Ground-state bootstrap of a triangle of quartic oscillators

On the whole of ℝ³, with ħ = 1, H = ½(p_x² + p_y² + p_z²) + V and
  V = 0.5(x² + y² + z²) + 0.5(x⁴ + y⁴ + z⁴) + 0.5(x²y² + x²z² + y²z²) + 0.5x.
Bound the ground energy E₀ on both sides.

Bounds, including derived ones, are rounded outwards (lower ones down, upper ones up). Widths and growth factors come from the printed numbers, and keep two significant digits.

Expanded, V = 0.5x⁴ + 0.5x²y² + 0.5x²z² + 0.5y⁴ + 0.5y²z² + 0.5z⁴ + 0.5x² + 0.5y² + 0.5z² + 0.5x. The ground state is invariant under z → −z, y → −y and (y, z) → (z, y). The partial derivatives of V are
  V_x = 2x³ + xy² + xz² + x + 0.5
  V_y = x²y + 2y³ + yz² + y
  V_z = x²z + y²z + 2z³ + z
Stationarity, ⟨[H, O]⟩ = 0, gives
  O = xp_x: ⟨p_x²⟩ = 2⟨x⁴⟩ + ⟨x²y²⟩ + ⟨x²z²⟩ + ⟨x²⟩ + 0.5⟨x⟩
  O = yp_y: ⟨p_y²⟩ = ⟨x²y²⟩ + 2⟨y⁴⟩ + ⟨y²z²⟩ + ⟨y²⟩
  O = p_x: 2⟨x³⟩ + ⟨xy²⟩ + ⟨xz²⟩ + ⟨x⟩ + 0.5 = 0
So E₀ = ⟨ε⟩, with ε = 1.5x⁴ + 1.5x²y² + 1.5x²z² + 1.5y⁴ + 1.5y²z² + 1.5z⁴ + x² + y² + z² + 0.75x.

Every state has ⟨O†O⟩ ≥ 0, and the ground state also has ⟨O†[H, O]⟩ ≥ 0, as O cannot lower its energy. For O = ∂_x + W, with a polynomial W, these are ⟨P⟩ ≥ 0 and ⟨N⟩ ≥ 0, where
  P = xV_x + W² − W_x, N = ½V_xx − 2WV_x + 0.5|∇W|², and likewise in the other variables.

From below:
  O = ∂_x + 0.3 + 1.5x − 0.2x² − 0.1y² − 0.1z²: P₁ = 2.04x⁴ + 1.04x²y² + 1.04x²z² + 0.01y⁴ + 0.02y²z² + 0.01z⁴ − 0.6x³ − 0.3xy² − 0.3xz² + 3.13x² − 0.06y² − 0.06z² + 1.8x − 1.41
  O = ∂_y + 1.5y: P₂ = x²y² + 2y⁴ + y²z² + 3.25y² − 1.5
  O = ∂_z + 1.5z: P₃ = x²z² + y²z² + 2z⁴ + 3.25z² − 1.5
  ε − 0.5P₁ − 0.5P₂ − 0.5P₃ = 0.48x⁴ + 0.48x²y² + 0.48x²z² + 0.495y⁴ + 0.49y²z² + 0.495z⁴ + 0.3x³ + 0.15xy² + 0.15xz² − 0.565x² − 0.595y² − 0.595z² − 0.15x + 2.205
This equals 1.89 + vᵀGv, where the positive pivots of G's Gaussian elimination show that it is a sum of squares:
  v = (z², y², x², x, 1), G = [0.495, 0.245, 0.24, 0.075, −0.2975; 0.245, 0.495, 0.24, 0.075, −0.2975; 0.24, 0.24, 0.48, 0.15, −0.32; 0.075, 0.075, 0.15, 0.075, −0.075; −0.2975, −0.2975, −0.32, −0.075, 0.315], pivots ≈ 0.50, 0.37, 0.32, 0.028, 0.0038
Hence E₀ ≥ 1.89.

From above:
  O = ∂_x + 2.1x: N₄ = −8.4x⁴ − 4.2x²y² − 4.2x²z² − 1.2x² + 0.5y² + 0.5z² − 2.1x + 2.705
  O = ∂_y + 2y: N₅ = −4x²y² − 8y⁴ − 4y²z² + 0.5x² − y² + 0.5z² + 2.5
  O = ∂_z + 2z: N₆ = −4x²z² − 4y²z² − 8z⁴ + 0.5x² + 0.5y² − z² + 2.5
  −ε − 0.25N₄ − 0.27N₅ − 0.27N₆ + 0.09V_x = 0.6x⁴ + 0.63x²y² + 0.63x²z² + 0.66y⁴ + 0.66y²z² + 0.66z⁴ + 0.18x³ + 0.09xy² + 0.09xz² − 0.97x² − 0.99y² − 0.99z² − 0.135x − 1.98125
This equals −2.57 + vᵀGv:
  v = (z², y², x², x, 1), G = [0.66, 0.33, 0.315, 0.045, −0.495; 0.33, 0.66, 0.315, 0.045, −0.495; 0.315, 0.315, 0.6, 0.09, −0.5; 0.045, 0.045, 0.09, 0.03, −0.0675; −0.495, −0.495, −0.5, −0.0675, 0.58875], pivots ≈ 0.66, 0.50, 0.40, 0.016, 0.0060
Hence E₀ ≤ 2.57.

Give weight 1 to x, y and z and weight 2 to each momentum. Both conditions, for all O up to a total weight, and stationarity, for products of two such O, form a semidefinite program in the moments. Its least and greatest ⟨H⟩ bound E₀, and its duals are checked exactly. The width between the bounds is relative to the zero-point energy, E₀ − min V ≈ 2.28.

constraints | free moments | lower | upper | width | seconds
⟨V⟩ with position moments only | 9 | −0.1075 | none | — | 0.03
weight 2, without ⟨O†[H, O]⟩ ≥ 0 | 8 | 1.92 | none | — | 0.04
weight 2 (13 operators) | 11 | 1.92 | 2.56 | 0.28 | 0.07
weight 3 (32 operators) | 28 | 2.1744 | 2.197 | 0.0099 | 0.2
weight 4 (71 operators) | 52 | 2.1758664 | 2.17607 | 8.9×10⁻⁵ | 0.6
weight 5 (140 operators) | 97 | 2.17587175 | 2.17587186 | 4.8×10⁻⁸ | 3

Trial states give E₀ ≤ 2.1780 (Hartree product) and E₀ ≤ 2.17587177 (24 oscillator states a variable). The bootstrap's upper bound passes the first at weight 4.

With constraints left out at weight 4, each bound's distance from the opposite end of the best interval, [2.17587175, 2.17587177], grows by the factor in brackets:

restriction | lower | upper
momenta appear in no product | 2.1701 (×1100) | 2.55 (×1900)
no O above weight 2 mixes variables | 2.164 (×2200) | 2.199 (×120)
⟨O†[H, O]⟩ ≥ 0 only to weight 3, stationarity kept | 2.1745 (×260) | 2.197 (×110)
⟨O†O⟩ only to weight 3 | 2.1747 (×220) | 2.1798 (×20)
no O of weight 4 acts on y or z | 2.17494 (×170) | 2.192 (×81)

The same constraints bound other means. The further columns are uncertified.

mean of | certified at weight 4 | a loose optimum at weight 2, without ⟨O†[H, O]⟩ ≥ 0 | Hartree product state
x | [−0.15928, −0.15916] | −0.14 | −0.16
x² | [0.30417, 0.30435] | 0.34 | 0.30
y² | [0.28227, 0.28245] | 0.33 | 0.28
x²y² | [0.08297, 0.08316] | 0.11 | 0.085
y²z² | [0.07721, 0.07744] | 0.11 | 0.079
x⁴ | [0.25735, 0.25761] | 0.14 | 0.26
p_x² | [0.90559, 0.90583] | 0.78 | 0.91

The covariance of x² and y² is in [−0.00300, −0.00269], so they are anticorrelated. O = y + 0.01xy − 0.03x²y − 0.05y³ − 0.03yz² has zero mean, ⟨O[H, O]⟩ ≤ 0.4425 and ⟨O²⟩ ≥ 0.2505, so E₁ − E₀ ≤ 1.767 (diagonalization gives 1.764). The harmonic approximation min V + ½Σω, with min V ≈ −0.107 and ω ≈ 1.07, 1.07, 1.38, gives 1.653, which is provably too low.